Temple's inequality for the Bose–Hubbard model on a star with four arms

The bonds ⟨ij⟩ are 1–2, 1–3, 1–4, 1–5. N bosons have H = −Σ t(bᵢ†bⱼ + bⱼ†bᵢ) + Σ U nᵢ(nᵢ − 1)/2. Enclose the lowest eigenvalue E₀ for
  (a) N = 3; t = 1; U = 4
  (b) N = 3; t = 3; U = 1
  (c) N = 3; t = 1; U = 8 on site 1 and 12 elsewhere

Bounds on energies and overlaps are rounded outwards (lower ones down, upper ones up). Percentages come from the rounded numbers as printed.

(a) Use the symmetric wavefunction ψ of the N positions, labelled by the sites' occupations. A hop from a site with n bosons then carries a factor n. No off-diagonal element is positive, so by Perron–Frobenius some ground state is nonnegative and has every symmetry. Up to the site permutations (2 3 4 5) and (2 3), the amplitudes (with their weights) are ψ₁ on 30000 (1), ψ₂ on 21000 (12), ψ₃ on 12000 (12), ψ₄ on 11100 (36), ψ₅ on 03000 (4), ψ₆ on 02100 (36), ψ₇ on 01110 (24). The weight w counts the configurations that share an amplitude, times N!/Π nᵢ!. H is symmetric for the squared norm Σ wψ², and ⟨H⟩ = Σ wψ(Hψ)/Σ wψ². On the amplitudes, H acts as
  (Hψ)₁ = 12ψ₁ − 12ψ₂
  (Hψ)₂ = −ψ₁ + 4ψ₂ − 2ψ₃ − 6ψ₄
  (Hψ)₃ = −2ψ₂ + 4ψ₃ − ψ₅ − 3ψ₆
  (Hψ)₄ = −2ψ₂ − 2ψ₆ − 2ψ₇
  (Hψ)₅ = −3ψ₃ + 12ψ₅
  (Hψ)₆ = −ψ₃ − 2ψ₄ + 4ψ₆
  (Hψ)₇ = −3ψ₄

Delete row and column 4. What is left maps (4, 3, 3, 1, 1, 1) to (12, 2, 2, 3, 1, 0), so none of its levels is below the smallest entry-by-entry ratio of the second vector to the first (Barta). By interlacing, the second level of these equations is at least β = 0. Then ⟨(H − E₀)(H − β)⟩ ≥ 0 gives E₀ ≥ ⟨H⟩ − σ²/(β − ⟨H⟩), for a state of variance σ² with ⟨H⟩ < β (Temple), while E₀ ≤ ⟨H⟩.

ψ = (2, 3, 1, 3, 0, 1, 2) has Hψ = (−12, −10, −5, −12, −3, −3, −9), and
  ⟨ψ|ψ⟩ = 4 + 108 + 12 + 324 + 36 + 96 = 580
  ⟨ψ|Hψ⟩ = −24 − 360 − 60 − 1296 − 108 − 432 = −2280
  ⟨Hψ|Hψ⟩ = 144 + 1200 + 300 + 5184 + 36 + 324 + 1944 = 9132
So ⟨H⟩ = −2280/580 = −114/29 ≤ −3.9310 and σ² = 9132/580 − (2280/580)² ≈ 0.2918. In terms of the three sums, Temple's bound is (β⟨ψ|Hψ⟩ − ⟨Hψ|Hψ⟩)/(β⟨ψ|ψ⟩ − ⟨ψ|Hψ⟩), so E₀ ≥ [−9132]/[2280] = −761/190 ≥ −4.0053.

ψ = (11, 15, 6, 16, 1, 5, 12) has Hψ = (−48, −59, −22, −64, −6, −18, −48), and
  ⟨ψ|ψ⟩ = 121 + 2700 + 432 + 9216 + 4 + 900 + 3456 = 16829
  ⟨ψ|Hψ⟩ = −528 − 10620 − 1584 − 36864 − 24 − 3240 − 13824 = −66684
  ⟨Hψ|Hψ⟩ = 2304 + 41772 + 5808 + 147456 + 144 + 11664 + 55296 = 264444
So ⟨H⟩ = −66684/16829 ≤ −3.9624 and σ² = 264444/16829 − (66684/16829)² ≈ 0.0126. Then E₀ ≥ [−264444]/[66684] ≥ −3.9657. This state's squared overlap with the ground state is at least (β − ⟨H⟩)/(β − E₀) (Eckart), and so by the lower bound at least 0.999.

Hence −3.9657 ≤ E₀ ≤ −3.9624, a gap of 0.083% of the trial energy's depth below the best unsymmetrized configuration (at 0). Numerically (uncertified) E₀ ≈ −3.96414, so the upper bound has 53% of the slack.

(b) Now
  (Hψ)₁ = 3ψ₁ − 36ψ₂
  (Hψ)₂ = −3ψ₁ + ψ₂ − 6ψ₃ − 18ψ₄
  (Hψ)₃ = −6ψ₂ + ψ₃ − 3ψ₅ − 9ψ₆
  (Hψ)₄ = −6ψ₂ − 6ψ₆ − 6ψ₇
  (Hψ)₅ = −9ψ₃ + 3ψ₅
  (Hψ)₆ = −3ψ₃ − 6ψ₄ + ψ₆
  (Hψ)₇ = −9ψ₄

Delete row and column 2. What is left maps (1, 3, 4, 2, 3, 4) to (3, −30, −42, −21, −30, −36), so β = −21/2.

ψ = (4, 2, 1, 1, 0, 1, 1) has Hψ = (−60, −34, −20, −24, −9, −8, −9), and
  ⟨ψ|ψ⟩ = 16 + 48 + 12 + 36 + 36 + 24 = 172
  ⟨ψ|Hψ⟩ = −240 − 816 − 240 − 864 − 288 − 216 = −2664
  ⟨Hψ|Hψ⟩ = 3600 + 13872 + 4800 + 20736 + 324 + 2304 + 1944 = 47580
So ⟨H⟩ = −2664/172 = −666/43 ≤ −15.4883 and σ² = 47580/172 − (2664/172)² ≈ 36.7382. Then E₀ ≥ [−(21/2)·(−2664) − 47580]/[−(21/2)·172 + 2664] = −3268/143 ≥ −22.8532.

ψ = (7, 4, 2, 2, 1, 1, 1) has Hψ = (−123, −65, −34, −36, −15, −17, −18), and
  ⟨ψ|ψ⟩ = 49 + 192 + 48 + 144 + 4 + 36 + 24 = 497
  ⟨ψ|Hψ⟩ = −861 − 3120 − 816 − 2592 − 60 − 612 − 432 = −8493
  ⟨Hψ|Hψ⟩ = 15129 + 50700 + 13872 + 46656 + 900 + 10404 + 7776 = 145437
So ⟨H⟩ = −8493/497 ≤ −17.0885 and σ² = 145437/497 − (8493/497)² ≈ 0.6119. Then E₀ ≥ [−(21/2)·(−8493) − 145437]/[−(21/2)·497 + 8493] ≥ −17.1815. This state's squared overlap with the ground state is at least 0.986.

Hence −17.1815 ≤ E₀ ≤ −17.0885, a gap of 0.54% of the trial energy's depth below the best unsymmetrized configuration (at 0). Numerically E₀ ≈ −17.1186, so the lower bound has 68% of the slack.

(c) Now
  (Hψ)₁ = 24ψ₁ − 12ψ₂
  (Hψ)₂ = −ψ₁ + 8ψ₂ − 2ψ₃ − 6ψ₄
  (Hψ)₃ = −2ψ₂ + 12ψ₃ − ψ₅ − 3ψ₆
  (Hψ)₄ = −2ψ₂ − 2ψ₆ − 2ψ₇
  (Hψ)₅ = −3ψ₃ + 36ψ₅
  (Hψ)₆ = −ψ₃ − 2ψ₄ + 12ψ₆
  (Hψ)₇ = −3ψ₄

Delete row and column 4. What is left maps (1, 1, 1, 1, 1, 1) to (12, 5, 6, 33, 11, 0), so β = 0.

ψ = (1, 2, 0, 4, 0, 1, 4) has Hψ = (0, −9, −7, −14, 0, 4, −12), and
  ⟨ψ|ψ⟩ = 1 + 48 + 576 + 36 + 384 = 1045
  ⟨ψ|Hψ⟩ = −216 − 2016 + 144 − 1152 = −3240
  ⟨Hψ|Hψ⟩ = 972 + 588 + 7056 + 576 + 3456 = 12648
So ⟨H⟩ = −3240/1045 = −648/209 ≤ −3.1004 and σ² = 12648/1045 − (3240/1045)² ≈ 2.4904. Then E₀ ≥ [−12648]/[3240] = −527/135 ≥ −3.9038.

ψ = (4, 8, 1, 14, 0, 2, 13) has Hψ = (0, −26, −10, −46, −3, −5, −42), and
  ⟨ψ|ψ⟩ = 16 + 768 + 12 + 7056 + 144 + 4056 = 12052
  ⟨ψ|Hψ⟩ = −2496 − 120 − 23184 − 360 − 13104 = −39264
  ⟨Hψ|Hψ⟩ = 8112 + 1200 + 76176 + 36 + 900 + 42336 = 128760
So ⟨H⟩ = −39264/12052 = −9816/3013 ≤ −3.2578 and σ² = 128760/12052 − (39264/12052)² ≈ 0.0699. Then E₀ ≥ [−128760]/[39264] = −5365/1636 ≥ −3.2794. This state's squared overlap with the ground state is at least 0.993.

Hence −3.2794 ≤ E₀ ≤ −3.2578, a gap of 0.66% of the trial energy's depth below the best unsymmetrized configuration (at 0). Numerically E₀ ≈ −3.2619, so the lower bound has 81% of the slack.